Bounds on the magnetization curve of the spin-1/2 Heisenberg antiferromagnet on the bilayer Union Jack lattice, J = (1, 1, 1, 1)

Spins 1/2 sit on the infinite bilayer Union Jack lattice. Its 2D cell has four sites (A1, A2, B1, B2), and A1(1,0) is A1 shifted by (1,0) cells. Each cell's 14 bonds form four symmetry classes:
class 1, J₁ = 1: A1–A1(1,0), A1–A1(0,1), A2–A2(1,0), A2–A2(0,1) (in a layer, making separate nets)
class 2, J₂ = 1: A1–B1, A1–B1(−1,0), A1–B1(0,−1), A1–B1(−1,−1), A2–B2, A2–B2(−1,0), A2–B2(0,−1), A2–B2(−1,−1) (in a layer, making separate nets)
class 3, J₃ = 1: A1–A2 (rungs, making dimers)
class 4, J₄ = 1: B1–B2 (rungs, making dimers)
H = Σ J Sᵢ·Sⱼ − h Σ Sᶻᵢ counts each bond once, with ħ = 1. Bound the ground-state energy per site e at every h ≥ 0, and the field h* at which all spins become polarized.

Decimal bounds and ranges are rounded outwards (lower ends down, upper ends up). Gaps come from the rounded bounds.

Let c₁, c₂, c₃, c₄ be the mean of ⟨S·S⟩ over each class, and m that of ⟨Sᶻ⟩, which by site letter is m = (1/2)m(A) + (1/2)m(B). Then e = c₁ + 2c₂ + (1/4)c₃ + (1/4)c₄ − hm. A piece with total spin T has Tᶻ ≤ T, so any rising line under its levels, plotted against T, is an operator inequality in Tᶻ. Averaged over the piece's symmetry copies, it holds for these means in any state. S₁, S₂, … are a piece's spins as listed, and a sum of spins shares its letter with its quantum number.

The bond A1–A1(1,0) has levels −3/4, 1/4 at T = 0, 1, so c₁ ≥ max[−3/4, 2m(A) − 3/4].
The bond A1–B1 likewise gives c₂ ≥ max[−3/4, m(A) + m(B) − 3/4].
The bond A1–A2 likewise gives c₃ ≥ max[−3/4, 2m(A) − 3/4].
The bond B1–B2 likewise gives c₄ ≥ max[−3/4, 2m(B) − 3/4].
(a) On the triangle {A1, B1, A1(0,1)}, T = S₁+S₂+S₃ gives S₁·S₂ + S₁·S₃ + S₂·S₃ = (1/2)T(T+1) − 9/8. Its lowest level for each T is −3/4, 3/4 at T = 1/2, 3/2, and Tᶻ averages to 2m(A) + m(B). So
  c₁ + 2c₂ ≥ max[−3/4, 3m(A) + (3/2)m(B) − 3/2].

Minimizing e under these, with c₁ ≤ 1/4, c₂ ≤ 1/4, c₃ ≤ 1/4, c₄ ≤ 1/4, |m(A)| ≤ 1/2 and |m(B)| ≤ 1/2, gives a broken line:
h | optimal c₁, c₂, c₃, c₄ | optimal m(A), m(B) | e ≥
0 to 1 | 1/4, −1/2, −3/4, −3/4 | 0, 0 | −9/8
1 to 7 | −1/4, −1/4, −3/4, 1/4 | 0, 1/2 | −7/8 − (1/4)h
above 7 | 1/4, 1/4, 1/4, 1/4 | 1/2, 1/2 | 7/8 − (1/2)h
As e is concave in h, and its slope is at least −1/2, only the corners need proof, each by a positive combination of the inequalities:
  h = 0: e = (1/4)c₃ + (1/4)c₄ + (c₁ + 2c₂) ≥ −3/16 − 3/16 − 3/4 = −9/8
  h = 1: e = (1/4)(c₃ − 2m(A)) + (1/4)(c₄ − 2m(B)) + (c₁ + 2c₂) ≥ −3/16 − 3/16 − 3/4 = −9/8
  h = 7: e = (3/2)(−m(B)) + (1/4)(c₃ − 2m(A)) + (1/4)(c₄ − 2m(B)) + (1/2)(2c₁ + 4c₂ − 6m(A) − 3m(B)) ≥ −3/4 − 3/16 − 3/16 − 3/2 = −21/8

Trial states give upper bounds. In the cone state the spins have azimuth 0° at A1, 180° at A2, 180° at B1, 0° at B2 in every cell, and one polar angle θ. So e ≤ −(3/8) sin²θ + (7/8) cos²θ − (1/2)h cos θ, which is least at cos θ = (1/5)h, up to 1.
State 1 has A1 and B2 down and the rest up: c₁ = 1/4, c₂ = −1/4, c₃ = −1/4, c₄ = −1/4 and m = 0, so e ≤ −3/8.
State 2 has each class-3 bond at its lowest level with T = Tᶻ = 0, and the other spins up: c₁ = 0, c₂ = 0, c₃ = −3/4, c₄ = 1/4 and m = 1/4, so e ≤ −1/8 − (1/4)h.
State 3 has all spins up: c₁ = 1/4, c₂ = 1/4, c₃ = 1/4, c₄ = 1/4 and m = 1/2, so e ≤ 7/8 − (1/2)h.

The pieces are added one at a time below. Gaps are relative to 0.375, the size of the trial energy at h = 0. The last column is what the inequalities allow once e is at most the trial energy, before that is rounded.
h | e ≥ from bonds | with (a) | e ≤ | gap | m over its saturated value
0 | −2.625 | −1.125 | −0.375 (state 1) | 200% | ≤ 0.65
1 | −2.625 | −1.125 | −0.425 (cone) | 187% | ≤ 0.74
2 | −2.625 | −1.375 | −0.625 (state 2) | 200% | ≤ 0.80
3 | −2.625 | −1.625 | −0.875 (state 2) | 200% | ≤ 0.88
4 | −2.625 | −1.875 | −1.175 (cone) | 187% | 0.03 to 0.97
5 | −2.625 | −2.125 | −1.625 (state 3) | 133% | 0.25 to 1.00
6 | −2.875 | −2.375 | −2.125 (state 3) | 67% | 0.40 to 1.00

Above h = 7 the lower bound equals the polarized state's energy, so h* ≤ 7. The cone is lower than that state up to h = 5. Small tilts εu, with u = 1, −1, 0, 0 on A1, A2, B1, B2 and reversed with each step along the first or second axis, do better. As Σ(uᵢ − uⱼ)² is 16, 8, 4 and 0 by class, they change a cell's energy by ε²/2 times hΣSᵢuᵢ² − ΣJSᵢSⱼ(uᵢ − uⱼ)² = h − 7, which is negative for h < 7. So h* = 7 exactly.